Lower bounds from smaller clusters, for charges (+3, +2, −2, −3) of masses (∞, 3, 1, 1) in a plane

Four point charges move in a continuous plane, with H = Σ pᵢ²/2mᵢ + Σᵢ<ⱼ qᵢqⱼ/rᵢⱼ and ħ = 1. Particles 1 to 4 have charges +3, +2, −2, −3 and masses ∞, 3, 1, 1. E is the bottom of the spectrum. Labels such as 13 name groups of particles. Bound E by splitting H.

Bounds are rounded outwards (lower ones down, upper ones up). Gaps, and percentages of them, come from the printed numbers.

If H is split into pieces, E is at least the sum of their ground energies. An attraction −g/r with kinetic energy νk²/2, where the momentum k is conjugate to the separation, has the ground energy −2g²/ν. An isolated pair has ν = 1/mᵢ + 1/mⱼ:
attracting pairs | g | ν | energy alone
13 | 6 | 1 | −72
14 | 9 | 1 | −162
23 | 4 | 4/3 | −24
24 | 6 | 4/3 | −54

Drop the repulsions (12, 34) and divide each particle's kinetic energy equally among its attractions. Rounded down, the pairs get ν₁₃ = ν₁₄ = 0.5; ν₂₃ = ν₂₄ = 2/3, so E ≥ −2[36/0.5 + 81/0.5 + 16/(2/3) + 36/(2/3)] = −624.00. Better, particle 2 gives all to 24; 3 gives 0.6 to 13 and 0.4 to 23; 4 gives 0.8 to 14 and 0.2 to 24. Then ν₁₃ = 0.6; ν₁₄ = 0.8; ν₂₃ = 0.4; ν₂₄ = 8/15, and E ≥ −2[36/0.6 + 81/0.8 + 16/0.4 + 36/(8/15)] = −537.50.

Any combination Σcₙpₙ with cⱼ − cᵢ = 1 (and c₁ = 0) is conjugate to the separation of i and j. A semidefinite program picks
k₁₃ = 0.119p₂ + p₃ + 0.025p₄, ν₁₃ = 0.751
k₁₄ = 0.199p₂ + 0.045p₃ + p₄, ν₁₄ = 0.838
k₂₃ = −0.363p₂ + 0.637p₃ − 0.062p₄, ν₂₃ = 0.589
k₂₄ = −0.536p₂ − 0.099p₃ + 0.464p₄, ν₂₄ = 0.734
To three decimals, Σνk² is 0.332p₂² + 0.999p₃² + 0.999p₄² − 0.001p₂·p₃ − 0.001p₂·p₄ − 0.001p₃·p₄, and twice the kinetic energy is 0.333p₂² + p₃² + p₄². Unrounded, the latter minus the former is positive semidefinite. So E ≥ −2[36/0.751 + 81/0.838 + 16/0.589 + 36/0.734] ≥ −441.62.

A triple can also keep part of a repulsion. Each takes a positive part of the kinetic form, which fixes its three ν (rounded here, with their shares of the isolated values; the rest of each is spent in triples that lack that pair). Its energy is at least inf (hφ)/φ for its Hamiltonian h and any φ > 0 (Barta). Here log φ is a polynomial of 255 terms in compactified distances, and Bernstein expansions verify the infimum. With optimized shares:
134: potential −4.8/r₁₃ − 4.05/r₁₄ + 5.28/r₃₄, with ν₁₃ = 0.5678 (57%), ν₁₄ = 0.4027 (40%), ν₃₄ = 0.7646 (38%). Its pair 14 alone would have −81.46, and the triple is above −83.801.
234: potential −1.32/r₂₃ − 0.48/r₂₄ + 0.72/r₃₄, with ν₂₃ = 0.29561 (22%), ν₂₄ = 0.08228 (6.2%), ν₃₄ = 0.07026 (3.5%). Its pair 23 alone would have −11.79, and the triple is above −12.185.
123: potential −1.2/r₁₃ − 2.68/r₂₃ + 0.96/r₁₂, with ν₁₃ = 0.3433 (34%), ν₂₃ = 0.6562 (49%), ν₁₂ = 0.0670 (20%). Its pair 23 alone would have −21.89, and the triple is above −27.284.
124: potential −4.95/r₁₄ − 5.52/r₂₄ + 5.04/r₁₂, with ν₁₄ = 0.5950 (60%), ν₂₄ = 0.9732 (73%), ν₁₂ = 0.1266 (38%). Its pair 14 alone would have −82.36, and the triple is above −102.927, by a smaller φ of 71 terms.
So E ≥ −83.801 − 12.185 − 27.284 − 102.927 ≥ −226.20.

From above, 200 correlated Gaussians give E ≤ −194.59, in ball arithmetic. Relative to that energy:
pieces | E ≥ | gap | seconds
pairs, equal shares | −624.00 | 221% | –
pairs, tuned shares | −537.50 | 176% | –
pairs, mixed momenta | −441.62 | 127% | 0.03
triples | −226.20 | 16% | 220
Thus −226.20 ≤ E ≤ −194.59, from the row for triples. Triples close 87% of the gap that pairs leave.

The rest is uncertified. The triples' own trial energies add up to −215.79, so up to about 33% of their gap comes from bounding them, and the rest from the splitting. With the repulsions dropped, the best triples would give about −417. In the Gaussian state the repulsion is 59.8 (12) and 59.5 (34), or 48% of the pairs' gap of 247.03. Each triple's mean in that state exceeds its bound. The last column is the loss, relative to |E|, of the best splitting without that triple and its copies.
triple | mean | excess, over all copies | loss without it
134 | −74.212 | 9.589 | 24%
234 | −7.647 | 4.538 | 0.85%
123 | −22.802 | 4.482 | 2.2%
124 | −89.937 | 12.990 | 39%

The relaxations' optimal ⟨1/r⟩, beside the Gaussian state's:
pairs | coupling | pairs' optimum | triples' optimum | Gaussians
12 | +6 | dropped | 10 | 9.97
13 | −6 | 32.0 | 17 | 14.1
14 | −9 | 43.0 | 31 | 33.2
23 | −4 | 27.2 | 16 | 12.3
24 | −6 | 32.7 | 16 | 12.6
34 | +6 | dropped | 7.5 | 9.92